Bounds on ground-state correlations in the t–J model on the square lattice at n = 2/3

Spin-½ electrons move on an infinite two-dimensional lattice, and the operators c are projected so that no site is doubly occupied. The bond vectors, in the lattice basis, are (1,0), (0,1). Each site has four bonds.

  H = Σ_bonds [−t T_ij + J(S_i·S_j − (1/4) n_i n_j)],

with T_ij = Σ_σ (c†_iσ c_jσ + h.c.), n_i = n_i↑ + n_i↓ and S_i the spin at i. Here t = 1 and J = 1. There are n = 2/3 electrons per site, and e is the ground-state energy per site. What can be proved about ⟨n(00) n(01)⟩ and ⟨T(00,01)⟩ and about other local means, in any ground state averaged over the translations and point symmetries of H? Sites are named by position, so 10 is the site at (1,0).

Bounds and proved ranges are rounded outwards (lower ends down, upper ends up), and a tiny safety margin can shift even round values. Percentages and ratios come from the printed numbers.

Averaging also over spin rotations changes none of the means bounded here. The state's expectation values (moments) have the given density, and obey four more kinds of constraint. Minimizing and maximizing a mean over all symmetric moments that do so is a semidefinite program, whose dual certifies the range.

Positivity: ⟨O†O⟩ ≥ 0 for every O on one bond, and for all linear combinations of the following. Operators are taken from windows: those of radius 0 to 5, counted in bonds, around the site 00 hold 1, 5, 13, 25, 41 and 61 sites. The largest supplies c_i. That of radius 2 supplies S_i; n_i; c†_i c_j; c_i c_j; ñ_i c_j; S_i c_j; S_i S_j; S_i c_l. Here a pair i, j is a bond; l is two bonds from i; ñ_i = n_i − 2/3. Adjoints and all spin components are included. Positivity is also imposed for all O on the sites 00 01 10 11. These involve 842 moments and give e ≥ −1.314.

Energy: a ground state lies below every trial state. Uncorrelated sites, filled at random, have energy −2/9. A Fermi sea with one fixed spin direction on each site in a quadrupled cell (a net spin of 0.08 per site, densities that differ by up to 0.49 on equivalent sites) gives e ≤ −0.810. Separate strips holding 7/8 of the bonds, in matrix-product states of bond dimension 120, give e ≤ −1.096. So the moments' energy is held below −1.096.

Stationarity: ⟨[H, O]⟩ = 0 for every number-conserving O. A search among O of low degree gave two independent equations with no new moments.

Stability: the state is a ground state of H − μN for some chemical potential μ, so ⟨O†[H − μN, O]⟩ ≥ 0. This is imposed for linear combinations of one-site operators from the window of radius 2. Since μ is unknown, they have to conserve N. For Hermitian O it is the sum rule ⟨[O, [H, O]]⟩ ≥ 0:
  O = n(00) gives 4⟨T(00,01)⟩ ≥ 0;
  O = Sᶻ(00) gives ⟨T(00,01)⟩ − (8/3)⟨S(00)·S(01)⟩ ≥ 0.

The table has the proved ranges as constraints are added, and then as some are weakened again.
constraints | ⟨n(00) n(01)⟩ | ⟨T(00,01)⟩ | seconds
single bonds and energy | 0.333 to 0.667 | −0.080 to 0.667 | <0.1
positivity and energy | 0.341 to 0.565 | 0.199 to 0.446 | 26
+ stationarity | 0.341 to 0.565 | 0.199 to 0.446 | 25
+ stability | 0.341 to 0.565 | 0.199 to 0.446 | 26
all four, with the mean-field ceiling −0.810 | 0.333 to 0.667 | 0.000 to 0.446 | 26
no energy ceiling | 0.333 to 0.667 | −0.001 to 0.446 | 18
no energy ceiling and no stability | 0.333 to 0.667 | −0.446 to 0.446 | 20
For ⟨n(00) n(01)⟩, stationarity leaves the range as it is. With no ceiling it is 1.5 times as wide. For ⟨T(00,01)⟩, stationarity leaves the range as it is. With no ceiling it is 1.8 times as wide, and there stability cuts 50% of the range.

With all constraints, the proved ranges are these, beside uncertified values.
mean | bonds apart | proved range | best trial state | mean field
⟨T(00,01)⟩ | 1 | 0.199 to 0.446 | 0.329 | 0.261
⟨T(00,20)⟩ | 2 | −0.316 to 0.372 | 0.002 | −0.008
⟨T(00,11)⟩ | 2 | −0.205 to 0.347 | 0.118 | −0.025
⟨S(00)·S(01)⟩ | 1 | −0.211 to 0.000 | −0.113 | −0.044
⟨S(00)·S(11)⟩ | 2 | −0.191 to 0.137 | −0.004 | −0.023
⟨S(00)·S(20)⟩ | 2 | −0.220 to 0.149 | 0.005 | 0.037
⟨n(00) n(01)⟩ | 1 | 0.341 to 0.565 | 0.423 | 0.402
⟨n(00) n(20)⟩ | 2 | 0.281 to 0.610 | 0.437 | 0.467
⟨n(00) n(11)⟩ | 2 | 0.333 to 0.592 | 0.439 | 0.420

The sign of the spin correlation is left open for ⟨S(00)·S(01)⟩, ⟨S(00)·S(11)⟩ and ⟨S(00)·S(20)⟩. The ranges exclude none of the mean-field values. The energy itself is known to 25% of the 0.874 gained over the uncorrelated sites: −1.314 ≤ e ≤ −1.096.